The order of the low levels of LiHeH⁴⁺ (triangle with sides R and 3R/2 at 60°, R = 1.25 bohr)

Two electrons move in the continuum around fixed nuclei: H is a distance R from Li and He is 3R/2 from it, at an angle of 60°, where R = 1.25. In atomic units Ĥ = h₁ + h₂ + 1/r₁₂, with h = −∇²/2 − 1/r_H − 3/r_Li − 2/r_He. Energies omit the nuclear repulsion, 3/1.25 + 2/1.654 + 6/1.875 ≈ 6.809. The point group is Cs, with H at (0.91, 0, 0), Li at (−0.10, −0.75, 0) and He at (−0.31, 1.12, 0). Levels are numbered 1¹A′, 2¹A′, … in each sector. How much of their order can be proved?

Bounds are rounded outwards (lower ones down, upper ones up). Gaps come from the printed numbers.

The states of h below −0.86 are counted by the eigenvalues above 1 of its Birman–Schwinger kernel. Expanding that in 1950 Sturmians, with a bound on the rest, shows that eigenvalue number 30 is at most 0.976, so there are only 29: 19×a′ + 10×a″. Gaussian orbitals |i⟩ approximate those, and 7×a′ + 3×a″ more allow for correlation. Bounds on their residuals prove h ≥ Σ eᵢ|i⟩⟨i| − 0.86(1 − P), where P projects on all 39. These are the main ones used below, with their radius about the centre of charge, their mean inverse distance from each kind of centre (which shows where they sit) and their e:

orbital | √⟨r²⟩ | ⟨1/r_H⟩ | ⟨1/r_Li⟩ | ⟨1/r_He⟩ | e
1a′ | 0.905 | 0.84 | 2.95 | 0.56 | −6.411
2a′ | 1.25 | 0.73 | 0.71 | 1.88 | −4.282
3a′ | 1.33 | 1.42 | 0.87 | 0.75 | −3.266
1a″ | 1.50 | 0.69 | 0.84 | 0.58 | −2.767
4a′ | 1.6 | 0.63 | 0.89 | 0.86 | −2.511
5a′ | 2.0 | 0.52 | 0.85 | 0.44 | −2.347
6a′ | 2.0 | 0.65 | 0.60 | 0.65 | −2.017

Without repulsion a configuration has its bare energy, the sum of its e. A state with an electron outside P is only known to lie above −6.411 − 0.86 = −7.271, a ceiling on every bound from these orbitals. Bazley's projection restores part of the repulsion: by Cauchy–Schwarz, 1/r₁₂ is at least the operator that is (Q r₁₂ Q)⁻¹ on a set Q of configurations and 0 elsewhere, so that replacement lowers every level. Here Q holds all 1521 products, and the true Ĥ in the same space gives upper bounds (30 s). Each gap is relative to the level's distance below the one-electron ion at −6.402.

level | leading configuration (uncertified) | its bare energy | lower | upper | gap
1¹A′ | (1a′)² 94% | −6.411 − 6.411 = −12.822 | −11.278 | −11.132 | 3.1%
1³A′ | 1a′ 2a′ 99% | −6.411 − 4.282 = −10.693 | −10.102 | −10.085 | 0.46%
2¹A′ | 1a′ 2a′ 93% | −6.411 − 4.282 = −10.693 | −10.018 | −9.978 | 1.1%
2³A′ | 1a′ 3a′ 98% | −6.411 − 3.266 = −9.677 | −8.969 | −8.941 | 1.1%
3¹A′ | 1a′ 3a′ 93% | −6.411 − 3.266 = −9.677 | −8.867 | −8.812 | 2.3%
1³A″ | 1a′ 1a″ 95% | −6.411 − 2.767 = −9.178 | −8.491 | −8.470 | 1.0%
1¹A″ | 1a′ 1a″ 91% | −6.411 − 2.767 = −9.178 | −8.434 | −8.400 | 1.7%
3³A′ | 1a′ 4a′ 87% | −6.411 − 2.511 = −8.922 | −8.237 | −8.206 | 1.7%
4¹A′ | 1a′ 4a′ 80% | −6.411 − 2.511 = −8.922 | −8.153 | −8.087 | 3.9%
4³A′ | 1a′ 5a′ 86% | −6.411 − 2.347 = −8.758 | −8.148 | −8.125 | 1.3%
5¹A′ | 1a′ 5a′ 75% | −6.411 − 2.347 = −8.758 | −8.090 | −8.047 | 2.6%
5³A′ | 1a′ 6a′ 84% | −6.411 − 2.017 = −8.428 | −7.923 | −7.899 | 1.6%

The same calculation puts every other level at −7.898 or above, so exactly 6·1 + 6·3 = 24 states lie lower, counting each level's spin and spatial degeneracy. The proved order is 1¹A′ < 1³A′ < 2¹A′ < 2³A′ < 3¹A′ < 1³A″ < 1¹A″ < 3³A′ < {4¹A′, 4³A′, 5¹A′} < 5³A′, with chains of overlapping enclosures in braces. Within braces, 4³A′ lies below 5¹A′.

Separate Temple–Lehmann bounds with correlated Gaussians narrow 1¹A′ to [−11.1428081, −11.1427311], 1³A′ to [−10.086658, −10.086535], 2¹A′ to [−9.98156, −9.98107] and 1³A″ to [−8.473344, −8.472604].

Where one configuration makes up at least half of both a triplet and a singlet of the same symmetry, the best of these enclosures test Hund's rule. The means are those of the pure configuration in each spin:

configuration | levels | ⟨r₁₂⟩ | ⟨1/r₁₂⟩ | singlet − triplet | lower level
1a′ 2a′ | 1³A′, 2¹A′ | 1.82, 1.74 | 0.612, 0.723 | [0.104975, 0.105588] | triplet
1a′ 3a′ | 2³A′, 3¹A′ | 1.56, 1.45 | 0.747, 0.909 | [0.074, 0.157] | triplet
1a′ 1a″ | 1³A″, 1¹A″ | 1.58, 1.48 | 0.748, 0.878 | [0.038604, 0.073344] | triplet
1a′ 4a′ | 3³A′, 4¹A′ | 1.64, 1.54 | 0.753, 0.917 | [0.053, 0.150] | triplet
1a′ 5a′ | 4³A′, 5¹A′ | 1.79, 1.74 | 0.658, 0.798 | [0.035, 0.101] | triplet